4-state Potts model on the Shastry–Sutherland lattice, with J₁, J₂, J₃ and J₄

The infinite Shastry–Sutherland lattice has sites (1,−2), (−2,−1), (2,1), (−1,2), repeated with periods (6,0) and (0,6), with metric R² = x² + y². Each site has one of 4 colours s, and H = Σ J δ(sᵢ, sⱼ), counting each pair once, with couplings labelled by symmetry class.

class | R² | example | pairs per site
1 | 8 | (4,−1) to (2,1) | 1/2
2 | 10 | (2,1) to (−1,2) | 2
3 | 20 | (−2,−1) to (2,1) | 1
4 | 32 | (1,−2) to (5,2) | 1/2

Bound the ground-state energy per site, E₀, for (J₁, J₂, J₃, J₄) = (4, −3, −2, 1), (4, −1, 3, −4), (4, −1, 1, −1), (−4, −2, 3, 2), (3, 2, 3, −3) and (20, 5, 12, −6).

With spatial averages P = ⟨δ(sᵢ, sⱼ)⟩, the energy per site is E = (1/2)J₁P₁ + 2J₂P₂ + J₃P₃ + (1/2)J₄P₄. An inequality that holds in every state of a small cluster can be averaged over all the cluster's symmetry images. That makes it a linear constraint on these moments in any configuration, periodic or not. Below, a, b, c, … are the values on a cluster's sites, in order, and brackets give the classes of their pairs. Each step adds a constraint that the last optimum violates, and minimizes E again. The steps were picked from a wider search, with the final certificate known.

For (4, −3, −2, 1), E = 2P₁ − 6P₂ − 2P₃ + (1/2)P₄. Term by term, E ≥ −8 at the moments (P₁, P₂, P₃, P₄) = (0, 1, 1, 0).
On the triangle a (2,1), b (−1,2), c (1,4) [bc in class 1; ab, ac in 2], weights −1, 1, 1 give ⟨Σ N²⟩ = 3 + 2P₁ − 4P₂ ≥ 1, or L₁ = 1 + P₁ − 2P₂ ≥ 0. Here N is the total weight of the sites of one colour, and 4 integers with a given sum have the least Σ N² when as equal as possible. It was −1 at the last optimum; now linear programming gives E ≥ −6 at (1, 1, 1, 0).
On the triangle a (1,−2), b (2,1), c (5,2) [ab, bc in 2; ac in 4], weights 1, −1, 1 give ⟨Σ N²⟩ = 3 − 4P₂ + 2P₄ ≥ 1, or L₂ = 1 − 2P₂ + P₄ ≥ 0. It was −1; now E ≥ −11/2 at (1, 1, 1, 1).
The certificate is E + 11/2 = 2L₁ + (1/2)L₂ + (1 − P₂) + 2(1 − P₃), in which no term is negative. From above, a search of periodic cells suggests colour 1 everywhere. Per cell 2 of 2, 8 of 8, 4 of 4 and 2 of 2 pairs are alike, which matches the optimum, so E₀ = −11/2.
Relative to the ordering energy (a uniformly random configuration’s energy minus this one’s), −11/8 + 11/2 = 33/8, the gap went 61%, 12%, 0, and dropping one constraint reopens it to 48% (L₁) or 12% (L₂). As P₁ = 1 + L₁ − 2(1 − P₂), and P₁ ≤ 1 always, any configuration within ε of E₀ has 1 − 2ε ≤ P₁ ≤ 1.

For (4, −1, 3, −4), E = 2P₁ − 2P₂ + 3P₃ − 2P₄. With L₁ and L₂, E ≥ −3 at (0, 1/2, 0, 1).
On (1,−2), (−1,2), (5,2) [ab in 3; ac in 4; bc in a further class 6, with R² = 36], weights 1, 1, −1 give ⟨Σ N²⟩ = 3 + 2P₃ − 2P₄ − 2P₆ ≥ 1, or 1 + P₃ − P₄ − P₆ ≥ 0. On a (1,−2), b (2,1), c (−1,2), d (1,4) [cd in 1; ab, bc, bd in 2; ac in 3; ad in 6], weights 1, −1, 1, 1 give ⟨Σ N²⟩ = 4 + 2P₁ − 6P₂ + 2P₃ + 2P₆ ≥ 1+1, or 1 + P₁ − 3P₂ + P₃ + P₆ ≥ 0. Adding these two cancels P₆ and leaves L₃ = 2 + P₁ − 3P₂ + 2P₃ − P₄ ≥ 0. It was −1/2; now E ≥ −8/3 at (0, 1/3, 0, 1).
The certificate is E + 8/3 = (2/3)L₃ + (4/3)P₁ + (5/3)P₃ + (4/3)(1 − P₄). Take colour 1 at (1,−2), (2,1), (5,2), (−5,4), (−2,5), (−1,8); colour 2 at (4,−7), (−4,−5), (−7,−4), (10,−1), (8,7), (7,10); colour 3 at (−2,−7), (8,−5), (5,−4), (−5,−2), (4,−1), (−4,1), (−1,2), (7,4), (10,5), (2,7), (−7,8), (1,10); otherwise colour 4, with periods (18,0), (0,18) (36-site cell). Per cell 0 of 18, 24 of 72, 0 of 36 and 18 of 18 pairs are alike, which matches the optimum, so E₀ = −8/3.
Relative to the ordering energy, 1/4 + 8/3 = 35/12, the gap went 11%, 0, and dropping one constraint reopens it to 11% (L₃). For general couplings the multipliers are −2J₂/3 on L₃, (3J₁ + 4J₂)/6 on P₁, (4J₂ + 3J₃)/3 on P₃ and (4J₂ − 3J₄)/6 on (1 − P₄). Varying J₃ alone, the proof holds for J₃ ≥ 4/3.

For (4, −1, 1, −1), E = 2P₁ − 2P₂ + P₃ − (1/2)P₄. With L₁ to L₃, E ≥ −5/4 at (0, 1/2, 0, 1/2).
The certificate is E + 5/4 = (1/4)L₁ + (1/2)L₃ + (5/4)P₁. Take colour 1 at (2,−5), (−5,−2), (1,−2), (−2,−1), (2,1), (−1,2), (5,2), (−2,5); colour 2 at (1,−8), (4,−7), (5,−4), (4,−1), (−4,1), (−5,4), (−4,7), (−1,8); colour 3 at (−2,−7), (−1,−4), (7,−2), (−10,1), (8,1), (11,2), (7,4), (4,5); otherwise colour 4, with periods (12,12), (12,−12) (32-site cell). Per cell 0 of 16, 32 of 64, 8 of 32 and 16 of 16 pairs are alike, and the moments are (0, 1/2, 1/4, 1), so E₀ = −5/4.
Relative to the ordering energy, 1/8 + 5/4 = 11/8, dropping one constraint reopens the gap to 18% (L₁) or 18% (L₃). The simpler choice of colour 1 where y ≡ 2 mod 3; otherwise colour 2 (4-site cell) has moments (0, 1/2, 0, 0), so the certificate's nonzero term is L₃ = 1/2, and it lies (1/2)·(1/2) = 1/4 above the lower bound.

For (−4, −2, 3, 2), E = −2P₁ − 4P₂ + 3P₃ + P₄. With L₁ to L₃, E ≥ −23/5 at (1, 4/5, 0, 3/5).
On (1,−2), (2,1), (−1,2) [ab, bc in 2; ac in 3], weights 1, −1, 1 give ⟨Σ N²⟩ = 3 − 4P₂ + 2P₃ ≥ 1, or L₄ = 1 − 2P₂ + P₃ ≥ 0. It was −3/5; now E ≥ −4 at (1, 1/2, 0, 0).
On (1,−2), (−1,2), (1,4) [bc in 1; ab in 3; ac in 6], weights 1, 1, −1 give ⟨Σ N²⟩ = 3 − 2P₁ + 2P₃ − 2P₆ ≥ 1, or 1 − P₁ + P₃ − P₆ ≥ 0. On a (1,−2), b (2,1), c (−1,2), d (5,2) [ab, bc, bd in 2; ac in 3; ad in 4; cd in 6], weights 1, −1, 1, 1 give ⟨Σ N²⟩ = 4 − 6P₂ + 2P₃ + 2P₄ + 2P₆ ≥ 1+1, or 1 − 3P₂ + P₃ + P₄ + P₆ ≥ 0. Adding these two cancels P₆ and leaves L₅ = 2 − P₁ − 3P₂ + 2P₃ + P₄ ≥ 0. It was −1/2; now E ≥ −7/2 at (1, 1/2, 0, 1/2).
The certificate is E + 7/2 = (1/2)L₄ + L₅ + (1 − P₁) + (1/2)P₃. Take colour 1 where x − y ≡ 0, 2, 7 mod 9; colour 2 for 4, 6, 8; otherwise colour 3 (12-site cell). Per cell 6 of 6, 12 of 24, 0 of 12 and 3 of 6 pairs are alike, which matches the optimum, so E₀ = −7/2.
Relative to the ordering energy, −1/2 + 7/2 = 3, the gap went 37%, 17%, 0, and dropping one constraint reopens it to 5.6% (L₄) or 17% (L₅). For general couplings the multipliers are (−4J₂ − 3J₄)/4 on L₄, J₄/2 on L₅, (−J₁ − J₄)/2 on (1 − P₁) and (4J₂ + 4J₃ − J₄)/4 on P₃. Varying J₂ alone, the proof holds for −5/2 ≤ J₂ ≤ −3/2.

For (3, 2, 3, −3), E = (3/2)P₁ + 4P₂ + 3P₃ − (3/2)P₄. With L₁ to L₅, E ≥ −3/2 at (0, 0, 0, 1).
On (4,−1), (−1,2), (1,4) [bc in 1; ab, ac in a further class 5, with R² = 34], weights −1, 1, 1 give ⟨Σ N²⟩ = 3 + 2P₁ − 4P₅ ≥ 1, or 1 + P₁ − 2P₅ ≥ 0. On (1,−2), (−1,2), (5,2) [ab in 3; ac in 4; bc in 6], weights 1, 1, −1 give ⟨Σ N²⟩ = 3 + 2P₃ − 2P₄ − 2P₆ ≥ 1, or 1 + P₃ − P₄ − P₆ ≥ 0. On a (1,−2), b (−2,−1), c (2,1), d (−1,2), e (1,4) [de in 1; ab, ac, bd, cd, ce in 2; ad, bc in 3; be in 5; ae in 6], unit weights give ⟨Σ N²⟩ = 5 + 2P₁ + 10P₂ + 4P₃ + 2P₅ + 2P₆ ≥ 4+1+1+1, or −1 + P₁ + 5P₂ + 2P₃ + P₅ + P₆ ≥ 0. Adding these three with weights 1, 2 and 2 cancels P₅ and P₆ and leaves L₆ = 1 + 3P₁ + 10P₂ + 6P₃ − 2P₄ ≥ 0. It was −1; now E ≥ −11/10 at (0, 1/10, 0, 1).
On (1,−2), (−1,2), (5,2) [ab in 3; ac in 4; bc in 6], weights 1, 1, −1 give ⟨Σ N²⟩ = 3 + 2P₃ − 2P₄ − 2P₆ ≥ 1, or 1 + P₃ − P₄ − P₆ ≥ 0. On a (−2,−1), b (4,−1), c (2,1), d (1,4) [bc in 1; cd in 2; ac in 3; ad, bd in 5; ab in 6], weights 1, 1, 1, −1 give ⟨Σ N²⟩ = 4 + 2P₁ − 2P₂ + 2P₃ − 4P₅ + 2P₆ ≥ 1+1, or 1 + P₁ − P₂ + P₃ − 2P₅ + P₆ ≥ 0. On a (1,−2), b (−2,−1), c (2,1), d (−1,2), e (1,4) [de in 1; ab, ac, bd, cd, ce in 2; ad, bc in 3; be in 5; ae in 6], unit weights give ⟨Σ N²⟩ = 5 + 2P₁ + 10P₂ + 4P₃ + 2P₅ + 2P₆ ≥ 4+1+1+1, or −1 + P₁ + 5P₂ + 2P₃ + P₅ + P₆ ≥ 0. Adding these three with weights 3, 1 and 2 cancels P₅ and P₆ and leaves L₇ = 2 + 3P₁ + 9P₂ + 8P₃ − 3P₄ ≥ 0. It was −1/10; now E ≥ −14/13 at (0, 1/13, 1/26, 1).
The certificate is E + 14/13 = (5/26)L₆ + (3/13)L₇ + (3/13)P₁ + (11/26)(1 − P₄). Take colour 1 at (4,−7), (−1,−4), (7,−2), (2,1), (−7,2), (−2,5), (8,7), (−5,10); colour 2 at (10,−7), (5,−4), (−5,−2), (8,1), (−1,2), (4,5), (−4,7), (1,10); colour 3 at (−2,−7), (−7,−4), (1,−2), (−4,1), (5,2), (10,5), (2,7), (7,10); otherwise colour 4, with periods (18,0), (0,18) (36-site cell). Per cell 0 of 18, 0 of 72, 6 of 36 and 18 of 18 pairs are alike, and the moments are (0, 0, 1/6, 1), so −14/13 ≤ E₀ ≤ −1. The gap, (3/13)·(1/3) = 1/13, comes from L₇ = 1/3. The search did not close it.
Relative to the ordering energy, 7/4 + 1 = 11/4, the gap went 18%, 3.6%, 2.8%, and dropping one constraint widens it to 4.5% (L₆) or 3.6% (L₇). The simpler choice of colour 1 at (−1,−4), (5,−4), (10,−1), (2,1), (−7,2), (7,4), (−2,5), (1,10); colour 2 at (4,−7), (−4,−5), (1,−2), (7,−2), (−4,1), (11,2), (1,4), (5,8); colour 3 at (−2,−7), (−5,−2), (4,−1), (−10,1), (−1,2), (5,2), (−4,7), (2,7); otherwise colour 4, with periods (12,12), (12,−12) (32-site cell) has moments (0, 1/16, 0, 3/4), so the certificate's nonzero terms are L₆ = 1/8, L₇ = 5/16 and 1 − P₄ = 1/4, and it lies (5/26)·(1/8) + (3/13)·(5/16) + (11/26)·(1/4) = 21/104 above the lower bound.

For (20, 5, 12, −6), E = 10P₁ + 10P₂ + 12P₃ − 3P₄. With L₁ to L₇, E ≥ −23/12 at (0, 1/12, 0, 11/12).
The certificate is E + 23/12 = (1/4)L₆ + (5/6)L₇ + (27/4)P₁ + (23/6)P₃. Take colour 1 at (−1,−4), (5,−4), (10,−1), (2,1), (−7,2), (7,4), (−2,5), (1,10); colour 2 at (4,−7), (−4,−5), (1,−2), (7,−2), (−4,1), (11,2), (1,4), (5,8); colour 3 at (−2,−7), (−5,−2), (4,−1), (−10,1), (−1,2), (5,2), (−4,7), (2,7); otherwise colour 4, with periods (12,12), (12,−12) (32-site cell). Per cell 0 of 16, 4 of 64, 0 of 32 and 12 of 16 pairs are alike, and the moments are (0, 1/16, 0, 3/4), so −23/12 ≤ E₀ ≤ −13/8. The gap, (1/4)·(1/8) + (5/6)·(5/16) = 7/24, comes from L₆ = 1/8 and L₇ = 5/16. The search did not close it.
Relative to the ordering energy, 29/4 + 13/8 = 71/8, the gap is 3.3%, and dropping one constraint widens it to 4.2% (L₆) or 4.2% (L₇). The simpler choice of colour 1 at (−1,−4), (2,1), (7,4), (−2,5); colour 2 at (7,−2), (−4,1), (−1,2), (4,5); colour 3 at (1,−2), (4,−1), (5,2), (−4,7); otherwise colour 4, with periods (12,0), (0,12) (16-site cell) has moments (0, 1/4, 0, 1), so the certificate's nonzero terms are L₆ = 3/2 and L₇ = 5/4, and it lies (1/4)·(3/2) + (5/6)·(5/4) = 17/12 above the lower bound.

The searches whose results were kept took 0.4 s.